Bounds from closed walks for the attractive Hubbard model on a two-dimensional net with 14-rings and four sites per cell at n = 1

Spin-½ electrons move on an infinite two-dimensional lattice with sites A, B, C and D in each cell. Each cell's bonds, with the far end's cell offset in brackets, are of four types:
  α: A–C, C–A(1,1)
  β: A–D
  γ: B–D
  δ: B–B(1,0)
Coordination numbers are 3 for A and B, and 2 for C and D.

  H = −Σ_bonds t T_ij + Σ_sites U d_i,

with T_ij = Σ_σ (c†_iσ c_jσ + h.c.), n_i = n_i↑ + n_i↓ and d_i = n_i↑ n_i↓. Here t = 1 and U = −6. There is n = 1 electron per site, and e is the ground-state energy per site. What do closed walks prove about e and ⟨d⟩?

Bounds are rounded outwards (lower ones down, upper ones up), and a tiny safety margin can shift even round values. Gaps come from the printed bounds, as does the percentage after “at least”, which is rounded down.

The Langer–Mattis bound. The lattice is bipartite, so averaging over particle–hole conjugation makes every ⟨n_iσ⟩ = ½. Then b_iσ = (2n_i,−σ − 1)c_iσ has {b, b†} = 1 and ⟨{c, b†}⟩ = 0, so c and b obey Pauli's principle as two orbitals would. Since d = (c†b + b†c)/4 + n_σ/2, H is quadratic in them apart from U/4 per site, and a level ε of the hopping matrix gives the block [[ε, −0.75], [−0.75, 0]] for each spin. Filling the negative levels gives
  e ≥ −1.5 − avg √(ε² + 2.25),
where avg is the mean over that matrix's spectrum. The Fermi sea in a staggered potential ±Δ, averaged over its sign, has ⟨d_i⟩ = ¼ + m_i², m_i being its staggered shift of ⟨n_i↑⟩. With |U|m² ≥ 2Δm − Δ²/|U|,
  e ≤ −1.5 + Δ²/6 − avg √(ε² + Δ²).

At wave vector k the levels solve ε⁴ + (2 cos k₁)ε³ − (4 + 2 cos(k₁ + k₂))ε² − (6 cos k₁ + 2 cos k₂ + 2 cos(2k₁ + k₂))ε + 2 + 2 cos(k₁ + k₂) = 0. Let w count the walks of j steps to each site. Then Σw², averaged over the start, is M_2j = avg ε^2j.
  From A, by j:
    1: 1 on C(−1,−1), C, D. Σw² = 3.
    2: 3 on A; 1 on A(−1,−1), B, A(1,1). Σw² = 12.
    3: 4 on C(−1,−1), C, D; 1 on C(−2,−2), D(−1,−1), B(−1,0), B(1,0), C(1,1), D(1,1). Σw² = 54.
    4: 12 on A; 6 on A(−1,−1), B, A(1,1); 1 on A(−2,−2), B(−2,0), B(−1,−1), D(−1,0), D(1,0), B(1,1), B(2,0), A(2,2). Σw² = 260.
    5: 18 on 3 sites; 8 on B(−1,0), B(1,0); 7 on 4 sites; 1 on 14 sites. Σw² = 1310.
    6: 54 on A; 34 on B; 32 on A(−1,−1), A(1,1); 10 on B(−2,0), B(2,0); 9 on 6 sites; 1 on 22 sites. Σw² = 6828.
  From B, by j:
    1: 1 on B(−1,0), D, B(1,0). Σw² = 3.
    2: 3 on B; 1 on B(−2,0), D(−1,0), A, D(1,0), B(2,0). Σw² = 14.
    3: 5 on B(−1,0), B(1,0); 4 on D; 1 on B(−3,0), D(−2,0), C(−1,−1), A(−1,0), C, A(1,0), D(2,0), B(3,0). Σw² = 74.
    4: 14 on B; 7 on B(−2,0), B(2,0); 6 on D(−1,0), A, D(1,0); 1 on B(−4,0), D(−3,0), C(−2,−1), A(−2,0), A(−1,−1), C(−1,0), C(0,−1), C(1,0), A(1,1), A(2,0), D(3,0), B(4,0). Σw² = 414.
  From C, by j:
    1: 1 on A, A(1,1). Σw² = 2.
    2: 2 on C; 1 on C(−1,−1), D, C(1,1), D(1,1). Σw² = 8.
    3: 4 on A, A(1,1); 1 on A(−1,−1), B, B(1,1), A(2,2). Σw² = 36.
    4: 8 on C; 5 on C(−1,−1), D, C(1,1), D(1,1); 1 on C(−2,−2), D(−1,−1), B(−1,0), B(0,1), B(1,0), B(2,1), C(2,2), D(2,2). Σw² = 172.
    5: 18 on A, A(1,1); 7 on A(−1,−1), B, B(1,1), A(2,2); 1 on A(−2,−2), B(−2,0), B(−1,−1), D(−1,0), B(−1,1), D(0,1), D(1,0), B(2,0), D(2,1), B(2,2), B(3,1), A(3,3). Σw² = 856.
  From D, by j:
    1: 1 on A, B. Σw² = 2.
    2: 2 on D; 1 on C(−1,−1), B(−1,0), C, B(1,0). Σw² = 8.
    3: 4 on A, B; 1 on B(−2,0), A(−1,−1), D(−1,0), D(1,0), A(1,1), B(2,0). Σw² = 38.
    4: 8 on D; 6 on B(−1,0), B(1,0); 5 on C(−1,−1), C; 1 on B(−3,0), C(−2,−2), D(−2,0), D(−1,−1), A(−1,0), A(1,0), C(1,1), D(1,1), D(2,0), B(3,0). Σw² = 196.
Carried on to j = 6, this gives M_2 = (3 + 3 + 2 + 2)/4 = 2.5, M_4 = (12 + 14 + 8 + 8)/4 = 10.5, M_6 = (54 + 74 + 36 + 38)/4 = 50.5, M_8 = (260 + 414 + 172 + 196)/4 = 260.5, M_10 = 1405 and M_12 = 7819.5.

In x = ε², the square root has negative even derivatives and positive odd ones. So Gauss's quadrature overestimates its mean, and Radau's, with an extra node at x = 0, underestimates it.
  One Gauss node, at M_2: e ≥ −1.5 − √(2.5 + 2.25) ≥ −3.6795.
  One Radau node, at M_4/M_2 = 4.2 with weight M_2²/M_4 = 25/42, and Δ = 2.6: −1.5 + 169/150 − (17/42) × 2.6 − (25/42)√(4.2 + 6.76) gives e ≤ −3.3963.
More nodes are zeros of the orthogonal polynomials P_(j+1) = εP_j − a_j P_(j−1), with a_j = 2.5, 1.7, 128/85, 505/272, 2567/1616, 27063/15251. Each sum is of weight × square root, and its bound is certified from unrounded values.
  Gauss, to M_6: 17x² − 97x + 64 = 0 at 0.761395 and 4.944488; 0.584373 × 1.735337 + 0.415627 × 2.682254 ≈ 2.128901, so e ≥ −3.6290.
  Radau, to M_8, Δ = 2.6: 16x² − 121x + 185 = 0 at 2.12736 and 5.43514; 0.27297 × 2.60000 + 0.43881 × 2.98117 + 0.28822 × 3.49215 ≈ 3.02440, so e ≤ −3.3977.
  Gauss, to M_10: 404x³ − 3697x² + 8333x − 2416 = 0 at 0.33904, 3.07407 and 5.73788; 0.41370 × 1.60905 + 0.37704 × 2.30739 + 0.20926 × 2.82628 ≈ 2.12707, so e ≥ −3.6271.
  Radau, to M_12, Δ = 2.6: 2416x³ − 26396x² + 82255x − 64019 = 0 at 1.17147, 3.79726 and 5.95676; 0.21137 × 2.60000 + 0.31463 × 2.81629 + 0.32050 × 3.24919 + 0.15350 × 3.56606 ≈ 3.02441, so e ≤ −3.3977.
Walks of 16, 24 or 32 steps give −3.6270 ≤ e ≤ −3.3977, in <0.1 s. By Radau's rule the lower formula is at most −3.6269.

Anderson's bound instead spreads one cell of H − μN over equivalent terms of an operator h on the sites C00 B01 A11 B11 C11 D11 (I), A00 C00 A11 B11 C11 D11 (II) and B00 B10 D10 B20 D20 B30 (III), numbered from 1, and takes its lowest level over all particle numbers. Sites are named by position, so B10 is site B of cell (1,0). The best weights, at μ = −3, round to
  h on I = 0, so it is unused.
  h on II = −0.29 T_12 − 1.01 T_23 − 0.7 T_35 − T_36 − 0.34 T_46 + 0.15 d_1 − 6.15 d_3 + 0.17 d_4 − 4.75 d_2 − 1.25 d_5 − 4.86 d_6 − 0.08 n_1 + 3.08 n_3 − 0.09 n_4 + 2.37 n_2 + 0.63 n_5 + 2.43 n_6.
  h on III = −0.66(T_23 + T_45)/2 − 0.47(T_12 + T_46)/2 − 0.53 T_24 − 0.04(d_1 + d_6)/2 − 6.13(d_2 + d_4)/2 − 1.14(d_3 + d_5)/2 + 0.02(n_1 + n_6)/2 + 3.07(n_2 + n_4)/2 + 0.57(n_3 + n_5)/2.
With 0, 1, 2, … electrons the lowest levels are about 0.000, 0.000, 0.000, 0.000, 0.000, 0.000, 0.000, 0.000, 0.000, 0.000, 0.000, 0.000, 0.000 on I; 0.00, −0.15, −1.23, −1.37, −1.487, −1.513, −1.511, −1.510, −1.490, −1.38, −1.25, −0.15, −0.01 on II; 0.00, −0.06, −0.56, −0.60, −0.739, −0.719, −0.752, −0.719, −0.739, −0.60, −0.56, −0.05, 0.01 on III. The proved minima give e ≥ [−0.0001 − 1.5134 − 0.7519 − 3 × 4]/4 ≥ −3.5664. A separate certificate, not shown, has less rounded coefficients, and its own minima over all particle numbers give −3.5655.
Below, U varies, and the best bounds' gap is relative to U/2 minus the upper bound.
U | Langer–Mattis | cluster | upper bound | gap
−1.5 | −1.8363 | −1.9049 | −1.7555 | 8.0%
−3 | −2.3851 | −2.4011 | −2.2008 | 26%
−6 | −3.6270 | −3.5655 | −3.3977 | 42%
−12 | −6.3778 | −6.2922 | −6.2058 | 42%
−24 | −12.2027 | −12.1448 | −12.1038 | 39%
The cluster is better at U = −6, −12 and −24. At large |U| the two formulas tend to U/2 − 5/|U| and U/2 − 2.5/|U|.

At U = −6, a matrix-product state of bond dimension 120 on independent strips improves the upper bound to −3.4474, so at least 21% of the gap between the two 32-step bounds lies on the upper side. Thus −3.5655 ≤ e ≤ −3.4474. The lower bound comes from the separate certificate for the cluster. Since e is concave in U with slope ⟨d⟩, the chord to U = −1.5 gives ⟨d⟩ ≥ (−1.8363 + 3.4474)/4.5 ≥ 0.358, and that to U = −12 gives ⟨d⟩ ≤ (−3.4474 + 6.2922)/6 ≤ 0.475. Uncertified, the lower formula's slope is 0.436, and the best trial state has 0.440.